Three electrons on a ring with two barriers

Three electrons (ħ = m = 1) move in the continuum on a ring of circumference 16, with −8 ≤ x ≤ 8, in the potential v(x) = 0.5χ[−1.25, −0.75] + 2χ[0.75, 1.25], where χ is 1 on its interval and 0 elsewhere. They have the softened Coulomb repulsion w(r) = 1/√(r² + 0.25) along the chord r = (16/π)|sin(πΔx/16)|. E is the lowest doublet without flux. What does a flux Φ of half a quantum do?

Bounds, including those on w and one-electron levels, are rounded outwards (lower ones down, upper ones up). Gaps come from the printed numbers.

The lowest one-electron levels are:
Φ | orbital | free wavenumber | energy to first order in v | certified at least
0 | 1 | 0 | 0 + 0.078 | 0.019
0 | 2, 3 | ±(1/8)π | 0.077 + 0.078 ± 0.064 | 0.086, 0.168
0 | 4, 5 | ±(1/4)π | 0.308 + 0.078 ± 0.046 | 0.338, 0.421
½ | 1, 2 | ±(1/16)π | 0.019 + 0.078 ± 0.074 | 0.021, 0.077
½ | 3, 4 | ±(3/16)π | 0.173 + 0.078 ± 0.052 | 0.193, 0.284
Dropping w gives E ≥ 2 × 0.019 + 0.086 = 0.124, and w ≥ w(16/π) ≥ 0.195 for each of three pairs raises that to 0.709.

A preliminary trial state gives E ≤ 1.08. Bazley's inequality w ≥ P[P(w + c)⁻¹P]⁻¹P − c holds for any projection P and shift c > 0. If P keeps the orbital products with energy under the cutoff 1.08 + 3c, all others stay at or above 1.08, and a finite matrix gives the bound. Projected singly, the pairs in the orbitals (1,1,2), even or odd under exchange, would trade means for harmonic means:
pair | number | ⟨w⟩ | 1/⟨1/(w + 0.2)⟩ − 0.2
(1,1) even | 1 | 0.570 | 0.401
(1,2) odd | 1.5 | 0.477 − 0.221 ≈ 0.256 | 0.241
(1,2) even | 0.5 | 0.477 + 0.221 ≈ 0.698 | 0.500
First order is about 0.124 + 0.570 + 1.5 × 0.256 + 0.5 × 0.698 ≈ 1.427. The cutoff 1.68 keeps 119 doublets and gives 1.069. The best trial state's main configurations in the first eight orbitals have these uncertified weights.
orbitals | energy | in that matrix's lowest state | in the best trial state
(1,1,2) | 2 × 0.019 + 0.086 = 0.124 | 0.5053 | 0.4966
(1,2,3) | 0.019 + 0.086 + 0.168 = 0.273 | 0.1712 | 0.1713
(2,3,3) | 0.086 + 2 × 0.168 = 0.422 | 0.1222 | 0.1236
(1,1,4) | 2 × 0.019 + 0.338 = 0.376 | 0.0579 | 0.0586
(1,3,4) | 0.019 + 0.168 + 0.338 = 0.525 | 0.0476 | 0.0489
(1,2,5) | 0.019 + 0.086 + 0.421 = 0.526 | 0.0382 | 0.0393
(2,3,5) | 0.086 + 0.168 + 0.421 = 0.675 | 0.0133 | 0.0140
all others | – | 0.0443 | 0.0477

Rayleigh–Ritz gives upper bounds, and gaps are relative to w's effect, 0.947.
c | cutoff | states | lower | upper | gap | time
0.2 | 1.68 | 119 | 1.0691 | 1.0714 | 0.24% | 0.11 s
0.7 | 3.18 | 331 | 1.07015 | 1.07078 | 0.067% | 0.18 s
2 | 7.08 | 1171 | 1.07050 | 1.07062 | 0.013% | 1.7 s
At the fixed cutoff 3.18, c = 0.035 gives 1.06968, c = 0.35 gives 1.06998, c = 0.7 gives 1.07015 and c = 0.77 gives only the omitted states' 3.18 − 3 × 0.77 = 0.87. Altogether 1.07050 ≤ E ≤ 1.07062.

The same method encloses the other states.
state | bound without w | main orbitals and weight | lower | upper | minus E
lowest quartet at Φ = 0 | 0.273 | (1,2,3), 94% | 1.071403 | 1.071462 | [0.000783, 0.000962]
lowest doublet at Φ = ½ | 0.119 | (1,1,2), 50% | 1.06261 | 1.06273 | [−0.00801, −0.00777]
lowest quartet at Φ = ½ | 0.291 | (1,2,3), 93% | 1.088878 | 1.088927 | [0.018258, 0.018427]
The flux lowers the ground state by between 0.00777 and 0.00801. The ground state is a doublet at both fluxes.

Other repulsions give:
w | ground state at Φ = 0 | at Φ = ½ | shift
0.1/√(r² + 0.25) | doublet [0.24967, 0.24980] | doublet [0.24414, 0.24427] | [−0.00566, −0.00540]
0.25/√(r² + 0.25) | doublet [0.41455, 0.41486] | doublet [0.40853, 0.40885] | [−0.00633, −0.00570]
0.5/√(r² + 0.25) | doublet [0.65282, 0.65360] | doublet [0.64590, 0.64665] | [−0.00770, −0.00617]
1.5/√(r² + 0.25) | quartet [1.45324, 1.45335] | doublet [1.45165, 1.45183] | [−0.00170, −0.00141]